A one-dimensional cluster ABC with contact forces

The real line holds one particle A of mass 9, one particle B of mass 2 and one particle C of mass 2. H = Σpᵢ²/2mᵢ + Σgᵢⱼδ(xᵢ − xⱼ) over three pairs (ħ = 1), where g(AB) = −1, g(AC) = −3 and g(BC) = −2. Is ABC stable, and where is the bottom E of its spectrum?

Decimal bounds, including those on the margin of stability, are rounded outwards (lower ones down, upper ones up). Percentages come from the printed bounds.

A pair of reduced mass μ has the cusp exp(−κ|x|), with κ = −μg: κ(AB) = 1 × 18/11 = 18/11, κ(AC) = 3 × 18/11 = 54/11 and κ(BC) = 2 × 1 = 2. So AB is bound at −½ × 18/11 × 1 = −9/11, AC is bound at −½ × 54/11 × 3 = −81/11 and BC is bound at −½ × 2 × 2 = −2.

Hall–Post: the internal kinetic energy is the sum of the pairs' relative ones with weights (mᵢ + mⱼ)/13, and each weight divides that pair's energy. That gives E ≥ −(9/11)/(11/13) − (81/11)/(11/13) − 2/(4/13) = −3913/242 ≥ −16.1695.

Barta: E is at least the least Hψ/ψ of any positive ψ. The product ψ of the three cusps cancels every δ, and decays in each gap at the rate a = Σκ of the pairs spanning it. With vᵢ = −∂ᵢ ln ψ/mᵢ, the three orderings up to reflection have
ordering | a | v | Hψ/ψ = −Σ½mv² | probability
ABC | 72/11, 76/11 | −8/11, −2/11, 38/11 | −288/121 − 4/121 − 1444/121 = −1736/121 | 10/47
ACB | 72/11, 40/11 | −8/11, 16/11, 20/11 | −288/121 − 256/121 − 400/121 = −944/121 | 19/47
BAC | 40/11, 76/11 | −20/11, −4/11, 38/11 | −400/121 − 72/121 − 1444/121 = −1916/121 | 18/47
The least value, in BAC, proves E ≥ −1916/121 ≥ −15.8348. The probabilities go as 1/Πa, and averaging gives E ≤ −6344/517 ≤ −12.2707.

The v need not be a gradient. Squaring ∂ᵢ + mᵢvᵢ proves E ≥ −max Σ½mv² whenever the separation speeds of two neighbours, before and after their exchange, add up to at least −2g: 2 for AB, 6 for AC and 4 for BC. The optimum rounds to this, with v reversed and negated in mirror images.
ordering | v | Σ½mv²
ABC | −0.69, −0.1, 3.23 | 12.58535
ACB | −0.92, 1.74, 2.41 | 12.6445
BAC | −1.71, −0.3, 3.04 | 12.5707
In BAC, for instance, BA has 1.41 + 0.59 = 2 with ABC and AC has 3.34 + 2.66 = 6 with BCA. Hence E ≥ −12.6445.

For an upper bound, let the rate in a gap depend freely on the two groups that it separates: a = 7.1 for A–BC, 3.9 for B–AC and 6.5 for C–AB.
ordering | probability | v | Σ½mv² | contacts Σga
ABC | 0.2229 | −71/90, 0.3, 3.25 | 13.45 | −7.1 − 13 = −20.1
ACB | 0.3714 | −71/90, 1.6, 1.95 | 9.163 | −21.3 − 7.8 = −29.1
BAC | 0.4057 | −1.95, −13/45, 3.25 | 14.74 | −3.9 − 19.5 = −23.4
The unrounded entries give E ≤ −12.3997, and sums of 3, 8 and 24 such functions give −12.4323, −12.4654 and −12.4702 (0.34 s).

Against E ≤ −12.4702, relative gaps are 30% for Hall–Post, 27% for Barta and 1.0% for the unrounded v, whose bound is −12.5980 (6 ms). Uncertified, the optimum's multipliers (and the trial state) give probability 0.438 (0.419) to BAC, 0.322 (0.354) to ACB and 0.240 (0.227) to ABC, while ⟨δ⟩ is 2.99 (3.12) for AB, 5.34 (5.29) for AC and 3.10 (2.98) for BC.

Thresholds are −81/11 for B + AC, −2 for A + BC and −9/11 for C + AB. So ABC is stable, by at least 5.1065 and at most 5.2344, against B + AC.